Free energy of the spin-½ XXZ model on the triangle-centred kagome lattice at T = 10

The infinite triangle-centred kagome lattice has sites A to E in each cell (x,y). The bonds are A–B, A–C(−1,0), A–E(0,−1), B–C, B–C(−1,0), B–D, B–E, B–E(0,−1), C–D, C–E, C–E(1,−1), D–E and their translates, where a bare letter means cell 0. Each site has Pauli matrices X, Y, Z, and H is the sum of XᵢXⱼ + YᵢYⱼ + 2 ZᵢZⱼ over bonds. Bound f = −T ln tr e^(−H/T) per site.

Bounds are rounded outwards (lower ones down, upper ones up). Gaps and their scale Δ come from the printed numbers, and Δ is rounded up.

Cover the lattice with copies of a tile of N sites. The product of their Gibbs states gives Nf ≤ −T ln tr e^(−H_tile/T) + ⟨cut bonds⟩ (Gibbs–Bogoliubov). For a lower bound, put bonds related by H's symmetries in one class, and divide each coupling in the tile by the share of its class that the tiles keep. H is then the mean of that tiling's symmetric images, and as f is concave in H, Nf is at least the scaled tile's free energy.

The tile 1 = A, 2 = B, 3 = C, 4 = D, 5 = E has these levels, with Sᶻ = ΣZᵢ/2.
Sᶻ = ±1/2: the characteristic polynomial has the factor E³ + 2E² − 20E − 24, and the levels are −6 − 2√3 (×2), −5.028, −4 (×2), −6 + 2√3 (×2), −1.144, 4.172, 6
Sᶻ = ±3/2: on ↑↑↑↑↓, ↑↑↑↓↑, ↑↑↓↑↑, ↑↓↑↑↑, ↓↑↑↑↑, [2, 2, 2, 2, 0; 2, 2, 2, 2, 0; 2, 2, 2, 2, 0; 2, 2, 2, −2, 2; 0, 0, 0, 2, 10] gives −3.552, 0 (×2), 7.139, 10.413
Sᶻ = ±5/2: 14
With them unrounded, the trace is 4e^(0.95) + 2e^(0.50) + 4e^(2/5) + 2e^(0.36) + 4e^(0.25) + … ≈ 38.424, and the cut bonds average zero, so f ≤ −7.2973. Scaling 1–2, 2–4, 3–4, 4–5 by 3/2 and 2–3, 2–5, 3–5 by 2 makes the trace 2e^(1.62) + 2e^(1.56) + 2e^(0.91) + 2e^(4/5) + 2e^(0.69) + … ≈ 52.1355, so f ≥ −7.9077.

These are the bounds from the most compact tiles found, with times that leave out that search.
N | bonds kept | f ≥ | f ≤ | time
5 | 7 of 12 | −7.9077 | −7.2973 | 0.03 s
10 | 16 of 24 | −7.8060 | −7.3478 | 0.2 s

Now order the sites by y, then x, then letter. Give each a shield, a few earlier sites, and let h be its bonds to earlier sites. By strong subadditivity, f is at least the mean over sites of ⟨h⟩ − T[S(site and shield) − S(shield)]. Each term alone is at least −T ln λmax(R), where R is e^(−h/T) traced over the site.
A has the earlier neighbours C(−1,0), E(0,−1), and R has eigenvalues 2.000, 2.092, 2.215 (×2). Its shield then grows by E(1,−1), E(−1,0), E(2,−1).
B has the earlier neighbours A, C(−1,0), E(0,−1), and R has eigenvalues 2.065 (×4), 2.205 (×2), 2.457 (×2). Its shield then grows by E(1,−1), E(−1,0).
C has the earlier neighbours B, E(1,−1), and R has eigenvalues 2.000, 2.092, 2.215 (×2). Its shield then grows by E(2,−1), E(−1,0), E(3,−1).
D has the earlier neighbours C, B, and R has eigenvalues 2.000, 2.092, 2.215 (×2). Its shield then grows by E(−1,0), E(2,−1), E(−2,0).
E has the earlier neighbours D, C, B, and R has eigenvalues 2.065 (×4), 2.205 (×2), 2.457 (×2). Its shield then grows by E(−1,0), E(2,−1).
So −2 ln(2.215 × 2.457 × 2.215 × 2.215 × 2.457) gives f ≥ −8.37. The Markov entropy decomposition instead minimizes that mean over density matrices that agree wherever their images under H's symmetries overlap, with shields grown to k sites. Its gap to the best tiling's f ≤ −7.3478 is given relative to Δ = 0.607, the most that the best lower bound lets f lie below −T ln 2.
k | unknown averages | f ≥ | gap/Δ | time
2 | 11 | −7.5581 | 35% | 0.3 s
3 | 52 | −7.5499 | 33% | 0.4 s
4 | 205 | −7.5388 | 31% | 1 s
5 | 1082 | −7.5384 | 31% | 7 s

These are some uncertified averages in the density matrices that attain those bounds, with a dash where none of them holds the sites.
average | k = 2 | k = 3 | k = 5
⟨XX⟩ on A, B | −0.091 | −0.089 | −0.092
⟨ZZ⟩ on A, B | −0.135 | −0.135 | −0.139
⟨XX⟩ on B, C | −0.096 | −0.095 | −0.091
⟨ZZ⟩ on B, C | −0.151 | −0.149 | −0.139
⟨ZZ⟩ on A, E(1,−1) | – | −0.050 | −0.002
⟨ZZ⟩ on C(−1,0), E(1,−1) | – | −0.045 | −0.003
⟨ZZ⟩ on E(0,−1), E(1,−1) | – | 0.263 | −0.005
⟨ZZ⟩ on B, E(1,−1) | 0.549 | 0.409 | 0.018
⟨ZZ⟩ on B, E(2,−1) | – | 0.172 | 0.010

For comparison, the high-temperature series −T ln 2 − (36/5)T⁻¹ + (56/5)T⁻² + (127/5)T⁻³ is no bound. It is set beside the bounds on f here.
T | k = 4 ≥ | tiles ≤ | series
40 | −27.900 | −27.842 | −27.898
20 | −14.195 | −14.087 | −14.192
10 | −7.539 | −7.347 | −7.514
5 | −4.494 | −4.179 | −4.255
5/2 | −3.308 | −2.823 | −1.195